The mass polarization in the lowest ³P° level of Ar¹⁴⁺, from bounds on energies

Ar¹⁴⁺ has four electrons around a clamped point nucleus of charge Z = 18. In the continuum, H = Σᵢ(pᵢ²/2 − 18/rᵢ) + Σᵢ<ⱼ 1/rᵢⱼ hartree. The sector ³P° has spin 1, L = 1 and odd parity, with multiplets at E₁ ≤ E₂ ≤ …. Enclose the mean of A = Σᵢ<ⱼ pᵢ·pⱼ in the exact state at E₁.

Bounds, including those on the percentage change in the shift, are rounded outwards (lower ones down, upper ones up). Widths and that change come from the printed bounds.

Let E(s) be the lowest ³P° level of H + sA. Using the exact state as a trial function for it gives E(s) ≤ E₁ + s⟨A⟩. So an upper bound on E₁ and a lower bound on E(s) confine ⟨A⟩, from below if s > 0 and from above if s < 0. With 320 Gaussians exp(−Σ aᵢⱼ rᵢ·rⱼ) times one component of a vector u, with u linear in the rᵢ, projected on ³P°, E₁ ≤ −376.78499. That state has ⟨A⟩ = −16.49, which isn't a bound. A separate calculation gives E₁ ≥ −376.787 and E₂ ≥ −359.698.

With T the kinetic energy, (Σpᵢ)² ≥ 0 gives A ≥ −T, and Σ(pᵢ − pⱼ)² ≥ 0 gives A ≤ 3T. The virial theorem has ⟨T⟩ = −E₁, so for free −376.787 ≤ ⟨A⟩ ≤ 1130.361.

Temple's inequality for H + sA needs a lower bound ρ on its second level. The kinetic energy T + sA is at least (1 − s)T for s > 0, and (1 − 3|s|)T for s < 0. By dilation, −359.698 divided by the same factor will do. It sinks to −376.78499 at s = 0.045 and s = −0.015, which limits the steps. We reoptimize the Gaussians for each s, and use the form of the inequality that weights the residual by inverse kinetic energy, in ball arithmetic. The sixth column is the width of E(s)'s enclosure divided by the size of s.
s | ρ | E(s) ≤ | E(s) ≥ | ⟨A⟩ | width per step | seconds
−0.005 | −365.176 | −376.70628 | −376.71041 | ≤ −14.91 | 0.83 | 170
−0.002 | −361.870 | −376.75261 | −376.75580 | ≤ −14.59 | 1.6 | 170
−0.0005 | −360.239 | −376.77678 | −376.77967 | ≤ −10.64 | 5.8 | 160
0.0005 | −359.878 | −376.79327 | −376.79610 | ≥ −22.22 | 5.7 | 170
0.002 | −360.419 | −376.81856 | −376.82152 | ≥ −18.27 | 1.5 | 170
0.005 | −361.506 | −376.87114 | −376.87441 | ≥ −17.89 | 0.65 | 170

The best steps are 0.005 and −0.005, so −17.89 ≤ ⟨A⟩ ≤ −14.91, a width of 0.79% of the kinetic energy. At s = 0 the same inequality gives E₁ ≥ −376.78787, a width of only 0.0029. The upper bounds at s = 0 and ±0.005 bend as −150s², so a step costs about 150|s| + 0.0029/|s|. That is least at |s| = 0.0044, where the two sides add up to 2.6, against the actual 3.0.

To first order a nucleus of mass M shifts the level by ⟨(Σpᵢ)²⟩/2M = (−E₁ + ⟨A⟩)/M. With −376.787 ≤ E₁ ≤ −376.78499, the numerator lies in [358.8, 361.9]. In this level, 1s²2s2p at large Z, the momenta are proved to be opposed on average, which takes 3.95 to 4.75% from the shift that reduced masses alone would give.